Ground-state bootstrap of a Fermi–Pasta–Ulam–Tsingou chain with fixed ends

On the whole of ℝ², with ħ = 1, H = ½(p_x² + p_y²) + V and
  V = 0.5[x² + (y − x)² + y²] + 0.25[x³ + (y − x)³ − y³] + 0.25[x⁴ + (y − x)⁴ + y⁴] − (x² + y²).
Bound the ground energy E₀ on both sides.

Bounds, including derived ones, are rounded outwards (lower ones down, upper ones up). Widths, growth factors and percentages come from the printed numbers, and keep two significant digits.

Expanded, V = 0.5x⁴ − x³y + 1.5x²y² − xy³ + 0.5y⁴ + 0.75x²y − 0.75xy² − xy. The ground state is invariant under (x, y) → (−y, −x). The partial derivatives of V are
  V_x = 2x³ − 3x²y + 3xy² − y³ + 1.5xy − 0.75y² − y
  V_y = −x³ + 3x²y − 3xy² + 2y³ + 0.75x² − 1.5xy − x
Stationarity, ⟨[H, O]⟩ = 0, gives
  O = xp_x: ⟨p_x²⟩ = 2⟨x⁴⟩ − 3⟨x³y⟩ + 3⟨x²y²⟩ − ⟨xy³⟩ + 1.5⟨x²y⟩ − 0.75⟨xy²⟩ − ⟨xy⟩
  O = p_x: 2⟨x³⟩ − 3⟨x²y⟩ + 3⟨xy²⟩ − ⟨y³⟩ + 1.5⟨xy⟩ − 0.75⟨y²⟩ − ⟨y⟩ = 0
So E₀ = ⟨ε⟩, with ε = 1.5x⁴ − 3x³y + 4.5x²y² − 3xy³ + 1.5y⁴ + 1.875x²y − 1.875xy² − 2xy.

Every state has ⟨O†O⟩ ≥ 0, and the ground state also has ⟨O†[H, O]⟩ ≥ 0, as O cannot lower its energy. For O = ∂_x + W, with a polynomial W, these are ⟨P⟩ ≥ 0 and ⟨N⟩ ≥ 0, where
  P = xV_x + W² − W_x, N = ½V_xx − 2WV_x + 0.5|∇W|², and likewise in the other variables.

From below:
  O = ∂_x + 1.2x − 0.9y + 0.1x² + 0.4xy − 0.2y²: P₁ = 2.01x⁴ − 2.92x³y + 3.12x²y² − 1.16xy³ + 0.04y⁴ + 0.24x³ + 2.28x²y − 1.95xy² + 0.36y³ + 1.44x² − 3.16xy + 0.81y² − 0.2x − 0.4y − 1.2
  O = ∂_y − 0.9x + 1.2y + 0.2x² − 0.4xy − 0.1y²: P₂ = 0.04x⁴ − 1.16x³y + 3.12x²y² − 2.92xy³ + 2.01y⁴ − 0.36x³ + 1.95x²y − 2.28xy² − 0.24y³ + 0.81x² − 3.16xy + 1.44y² + 0.4x + 0.2y − 1.2
  ε − 0.5P₁ − 0.5P₂ = 0.475x⁴ − 0.96x³y + 1.38x²y² − 0.96xy³ + 0.475y⁴ + 0.06x³ − 0.24x²y + 0.24xy² − 0.06y³ − 1.125x² + 1.16xy − 1.125y² − 0.1x + 0.1y + 1.2
This equals 0.41 + vᵀGv, where the positive pivots of G's Gaussian elimination show that it is a sum of squares:
  v = (y², xy, x², y, x, 1), G = [0.475, −0.48, 0.42, −0.03, 0.057, −0.58; −0.48, 0.54, −0.48, 0.063, −0.063, 0.6; 0.42, −0.48, 0.475, −0.057, 0.03, −0.58; −0.03, 0.063, −0.057, 0.035, −0.02, 0.05; 0.057, −0.063, 0.03, −0.02, 0.035, −0.05; −0.58, 0.6, −0.58, 0.05, −0.05, 0.79], pivots ≈ 0.48, 0.055, 0.047, 0.014, 0.0033, 0.014
Hence E₀ ≥ 0.41.

From above:
  O = ∂_x + 2.11x − 0.405y − 0.033x² + 0.033xy + 0.066y²: N₃ = 0.132x⁵ − 0.33x⁴y + 0.132x³y² + 0.132x²y³ − 0.33xy⁴ + 0.132y⁵ − 8.44x⁴ + 14.379x³y − 15.2385x²y² + 6.5015xy³ − 0.711y⁴ − 6.396x²y + 4.446xy² − 0.4755y³ + 3.0027225x² + 1.222178xy + 0.6992565y² − 0.152625x + 0.76617y + 2.3080625
  O = ∂_y − 0.405x + 2.11y − 0.066x² − 0.033xy + 0.033y²: N₄ = −0.132x⁵ + 0.33x⁴y − 0.132x³y² − 0.132x²y³ + 0.33xy⁴ − 0.132y⁵ − 0.711x⁴ + 6.5015x³y − 15.2385x²y² + 14.379xy³ − 8.44y⁴ + 0.4755x³ − 4.446x²y + 6.396xy² + 0.6992565x² + 1.222178xy + 3.0027225y² − 0.76617x + 0.152625y + 2.3080625
  −ε − 0.22N₃ − 0.22N₄ − 0.02V_x + 0.02V_y = 0.51322x⁴ − 1.59371x³y + 2.20494x²y² − 1.59371xy³ + 0.51322y⁴ − 0.16461x³ + 0.63024x²y − 0.63024xy² + 0.16461y³ − 0.79943538x² + 1.40224168xy − 0.79943538y² + 0.1821349x − 0.1821349y − 1.0155475
This equals −1.42 + vᵀGv:
  v = (y², xy, x², y, x, 1), G = [0.51322, −0.796855, 0.417, 0.082305, −0.129, −0.422; −0.796855, 1.37094, −0.796855, −0.18612, 0.186, 0.719; 0.417, −0.796855, 0.51322, 0.12912, −0.082305, −0.422; 0.082305, −0.18612, 0.12912, 0.04456462, −0.01787916, −0.09106745; −0.129, 0.186, −0.082305, −0.01787916, 0.04456462, 0.09106745; −0.422, 0.719, −0.422, −0.09106745, 0.09106745, 0.4044525], pivots ≈ 0.51, 0.13, 0.0075, 0.0048, 0.0047, 0.018
Hence E₀ ≤ 1.42.

Give weight 1 to x and y and weight 2 to each momentum. Both conditions, for all O up to a total weight, and stationarity, for products of two such O, form a semidefinite program in the moments. Its least and greatest ⟨H⟩ bound E₀, and its duals are checked exactly. The width between the bounds is relative to the zero-point energy, E₀ − min V ≈ 1.55.

constraints | free moments | lower | upper | width | seconds
⟨V⟩ with position moments only | 8 | −0.6425 | none | — | 0.01
weight 2, without ⟨O†[H, O]⟩ ≥ 0 | 7 | 0.53 | none | — | 0.01
weight 2 (8 operators) | 9 | 0.53 | 1.32 | 0.51 | 0.03
weight 3 (16 operators) | 19 | 0.9015 | 1.02 | 0.076 | 0.05
weight 4 (30 operators) | 29 | 0.909051 | 0.9133 | 0.0027 | 0.1
weight 5 (50 operators) | 47 | 0.90912697 | 0.9091363 | 6.0×10⁻⁶ | 0.6
weight 6 (80 operators) | 64 | 0.90912731 | 0.90912735 | 2.6×10⁻⁸ | 2

Trial states give E₀ ≤ 1.21 (Hartree product) and E₀ ≤ 0.90912733 (44 oscillator states a variable). The bootstrap's upper bound passes the first at weight 3.

With constraints left out at weight 4, each bound's distance from the opposite end of the best interval, [0.90912731, 0.90912733], grows by the factor in brackets:

restriction | lower | upper
no product of two momenta | 0.90835 (×10) | 0.9179 (×2.1)
no O above weight 2 mixes variables | 0.888 (×280) | 0.997 (×21)
⟨O†O⟩ only without momenta | 0.55 (×4700) | 1.02 (×27)
⟨O†[H, O]⟩ ≥ 0 only to weight 3, stationarity kept | 0.9020 (×93) | 1.02 (×27)
⟨O†O⟩ only to weight 3 | 0.9039 (×68) | 0.961 (×12)

The same constraints bound other means. The further columns are uncertified.

mean of | certified at weight 4 | a loose optimum at weight 2, without ⟨O†[H, O]⟩ ≥ 0 | Hartree product state
x | [−0.0124, −0.0113] | −0.052 | 0.44
x² | [0.5767, 0.5825] | 0.98 | 0.46
xy | [0.3487, 0.3549] | 0.73 | 0.18
x⁴ | [0.844, 0.856] | 1.19 | 0.53
p_x² | [0.7291, 0.7337] | 0.62 | 0.96

O = x + y − 0.05x² + 0.05y² − 0.04x³ − 0.07x²y − 0.07xy² − 0.04y³ has zero mean, ⟨O[H, O]⟩ ≤ 0.7475 and ⟨O²⟩ ≥ 1.4382, so E₁ − E₀ ≤ 0.520 (diagonalization gives 0.514). A Gaussian with variances 0.26 and 0.32, centred at (0.41, 0.36), gives E₀ ≤ 1.223, above the best upper bound by 20% of the zero-point energy. The harmonic approximation min V + ½Σω, with min V ≈ −0.642 and ω ≈ 1.51, 2.47, gives 1.348, which is provably too high.